A renormalized lower bound for a spin-½ chain with XXZ, ZXX, ZZ and Z terms

Each site n ∈ ℤ has a spin ½, with Pauli matrices Xₙ, Yₙ, Zₙ, and

H = Σₙ [XₙXₙ₊₁Zₙ₊₂ + ZₙXₙ₊₁Xₙ₊₂ + ZₙZₙ₊₁ + Zₙ].

Bound the ground-state energy per site, e, by consistent marginals that a matrix-product tensor compresses.

Bounds are rounded outwards (lower ones down, upper ones up). Gaps come from the printed numbers.

Take the matrix-product state with A(↑) = [[−2, 2], [−2, 2]] and A(↓) = [[4, 2], [−2, 1]]. On the entries 11, 12, 22 of a symmetric M, its transfer map M → ΣAMAᵀ is [[20, 8, 8], [−4, −8, 6], [8, −12, 5]], with leading eigenvalue 23.37. Contracting with the left and right fixed points [[0.684, 0.027], [0.027, 0.316]] and [[0.684, −0.027], [−0.027, 0.316]] (shown rounded) gives ⟨XₙXₙ₊₁Zₙ₊₂⟩ = −0.39826, ⟨ZₙXₙ₊₁Xₙ₊₂⟩ = −0.39826, ⟨ZₙZₙ₊₁⟩ = −0.34171 and ⟨Zₙ⟩ = −0.32915, so e ≤ −1.4673. Bond dimension χ = 48 gives e ≤ −1.5772. The best product state found has −1.1213, which puts the correlation energy at about 0.4559. Gaps to −1.5772, in brackets below, are fractions of that.

Minimizing the energy over density matrices of a window whose left and right marginals agree gives e ≥ −2.324 on 3 sites (164%), −1.804 on 4 (50%), −1.673 on 5 (21%), −1.663 on 6 (19%), −1.627 on 7 (11%) and −1.619 on 8 (9.2%), the last in 14 s.

Beyond six sites, keep only ω = (1⊗W⊗1)ρ(1⊗W⊗1)ᵀ, of side 4χ², where W sends the inner spins to the product of their matrices: ↑↑ → [[0, 0], [0, 0]], ↑↓ → [[−12, −2], [−12, −2]], ↓↑ → [[−12, 12], [2, −2]], ↓↓ → [[12, 10], [−10, −3]], and so on. If R and L multiply in one more spin's matrix on the right and on the left, the next length's ω′ ⪰ 0 has tr_right ω′ = (1⊗R)ω(1⊗R)ᵀ and tr_left ω′ = (L⊗1)ω(L⊗1)ᵀ. The state is also averaged over the rotation by π about z, which the six-site ρ must respect. The true state meets all these conditions whatever the tensor, so each entry below is a lower bound on e. A column ends when it stalls, closes the gap or grows costly.

sites | side of ρ | the tensor above | a χ = 3 tensor with energy −1.508 | a χ = 4 tensor with energy −1.548
8 | 256 | −1.625 (10%), 0.1 s | −1.621 (9.6%), 0.4 s | −1.619 (9.2%), 4 s
12 | 4096 | −1.613 (7.9%), 0.2 s | −1.607 (6.5%), 1 s | −1.596 (4.1%), 12 s
16 | 65536 | −1.613 (7.9%), 0.3 s | −1.606 (6.3%), 2 s | −1.591 (3.0%), 25 s
24 | 2²⁴ | not run | −1.606 (6.3%), 4 s | −1.5872 (2.2%), 48 s

Compression leaves a gap of 0.0100 at best in this table, 4.2 times smaller than the 0.0418 of eight full sites. A random χ = 2 tensor gives −1.627 (11%) on 12 sites. Altogether −1.5872 ≤ e ≤ −1.5772. The lower bound comes from the table's entry for 24 sites and χ = 4, and the upper from the state with χ = 48, by separate certificates that are not printed.

uncertified mean | optimum on 24 sites, χ = 4 | a trial state of large χ
XₙXₙ₊₁Zₙ₊₂ | −0.4596 | −0.4545
ZₙXₙ₊₁Xₙ₊₂ | −0.4596 | −0.4545
ZₙZₙ₊₁ | −0.3924 | −0.3894
Zₙ | −0.2755 | −0.2789